Temple and Schur bounds for Cu₃Ni₂ as a fan of 3 triangles

Sites 1, 4 are Ni²⁺ (s = 1); sites 2, 3, 5 are Cu²⁺ (s = 1/2). H = Σ J Sᵢ·Sⱼ over 7 bonds (model values, cm⁻¹):
J = 80 on 1–2
J = 60 on 3–4
J = 40 on 1–5, 3–5, 4–5
J = 35 on 2–5
J = 10 on 2–3
Bound E(S), the lowest energy of total spin S, and find the ground state's spin.

Bounds are rounded outwards (lower ones down, upper ones up), and the squared elements w and the terms of Schur's sum are rounded up. Errors and differences come from the printed numbers.

With S(…) summing spins, H is H₀ = 80 S₁·S₂ + 60 S₃·S₄ + 40 S(1,2,3,4)·S₅ plus V = 10 S₂·S₃ − 5 S₂·S₅. If S(1,2), S(3,4) and S(1,2,3,4) have spins a, b and c, H₀ has Kambe's levels ε = 40 a(a+1) + 30 b(b+1) − 20 c(c+1) + 20 S(S+1) − 207.5. Piece by piece,
  10 S₂·S₃ ≥ −10×(1/2)×(1/2 + 1) = −7.5
  −5 S₂·S₅ ≥ −5×(1/2)×(1/2) = −1.25
So V ≥ −7.5 − 1.25 = −8.75.

By Weyl, a sector's nth level is at least its nth ε − 8.75; ρ is this bound for n = 2. Its first Kambe state has ⟨H⟩ = η ≥ E, where each bond of V adds J × projection factors × the dot product of the groups it joins. V's squared elements w to other states follow from 6j symbols, and only nonzero ones are listed. Temple gives E ≥ η − Σw/(ρ − η) if η < ρ. The Schur complement gives E ≥ L if L < ρ and Σ w/(ε − 8.75 − L) ≤ η − L.

S = 1/2, 6 multiplets: (a, b, c) = (1/2, 1/2, 1) at ε = −180, (1/2, 1/2, 0) at −140, (1/2, 3/2, 1) at −90, (3/2, 1/2, 1) at −60, …
  η = −180 + 10×(−1/3)×(−1/3)×(1/4) − 5×(−1/6)×(−1) = −1625/9, between −180.55556 and −180.55555, and ρ = −148.75.
  To (1/2, 1/2, 0) at −140: w = 5²×1/48 < 0.52084
  To (1/2, 3/2, 1) at −90: w = 10²×2/81 < 2.4692
  To (3/2, 1/2, 1) at −60: w = (2×10 − 3×5)²×1/162 < 0.15433
  To (3/2, 3/2, 1) at 30: w = 10²×10/81 < 12.346
  Temple: E ≥ −180.55556 − 15.49037/31.80555 ≥ −181.043.
  Schur: L = −180.6646 works, as 0.52084/31.9146 + 2.4692/81.9146 + 0.15433/111.9146 + 12.346/201.9146 ≤ 0.01632 + 0.03015 + 0.00138 + 0.06115 = 0.109 ≤ 0.10904.

S = 3/2, 7 multiplets: (a, b, c) = (1/2, 1/2, 1) at ε = −120, (1/2, 3/2, 2) at −110, (3/2, 1/2, 2) at −80, (1/2, 3/2, 1) at −30, …
  η = −120 + 10×(−1/3)×(−1/3)×(1/4) − 5×(−1/6)×(1/2) = −4295/36, between −119.3056 and −119.3055, and ρ = −118.75.
  To (3/2, 1/2, 2) at −80: w = 5²×5/24 < 5.209
  To (1/2, 3/2, 1) at −30: w = 10²×2/81 < 2.47
  To (3/2, 1/2, 1) at 0: w = (4×10 + 3×5)²×1/648 < 4.669
  To (3/2, 3/2, 1) at 90: w = 10²×10/81 < 12.35
  Temple: E ≥ −119.3056 − 24.698/0.5555 ≥ −163.767, worse than Weyl's −128.75.
  Schur: L = −119.609 works, as 5.209/30.859 + 2.47/80.859 + 4.669/110.859 + 12.35/200.859 ≤ 0.1689 + 0.0306 + 0.0422 + 0.0615 = 0.3032 ≤ 0.3034.

Diagonalization certifies −180.659130 ≤ E(1/2) ≤ −180.659129. Errors from that upper end, relative to η − E ≈ −180.55555 + 180.659129 = 0.103579, with Schur and Ritz keeping the lowest Kambe states exactly:
  Weyl: ≥ −188.75 (7811%)
  Temple: ≥ −181.043 (371%)
  1 state: ≥ −180.6646 (5.3%), ≤ −180.55555 (100%)
  2 states: ≥ −180.6617 (2.5%), ≤ −180.568 (88%)
  3 states: ≥ −180.6611 (1.9%), ≤ −180.595 (62%)
  5 states: ≥ −180.659130 (<0.01%), ≤ −180.659100 (0.028%)
Second-order perturbation theory, −180.55555 − 0.52084/40 − 2.4692/90 − 0.15433/120 − 12.346/210 ≈ −180.6561, is too high by 2.9% of η − E.

For other spins Weyl gives E(5/2) ≥ −18.75 from (1/2, 3/2, 2), E(7/2) ≥ 121.25 from (3/2, 3/2, 3). So S = 1/2 is lowest, by between −119.609 + 180.659129 = 61.050129 and −119.3055 + 180.65913 = 61.35363 cm⁻¹.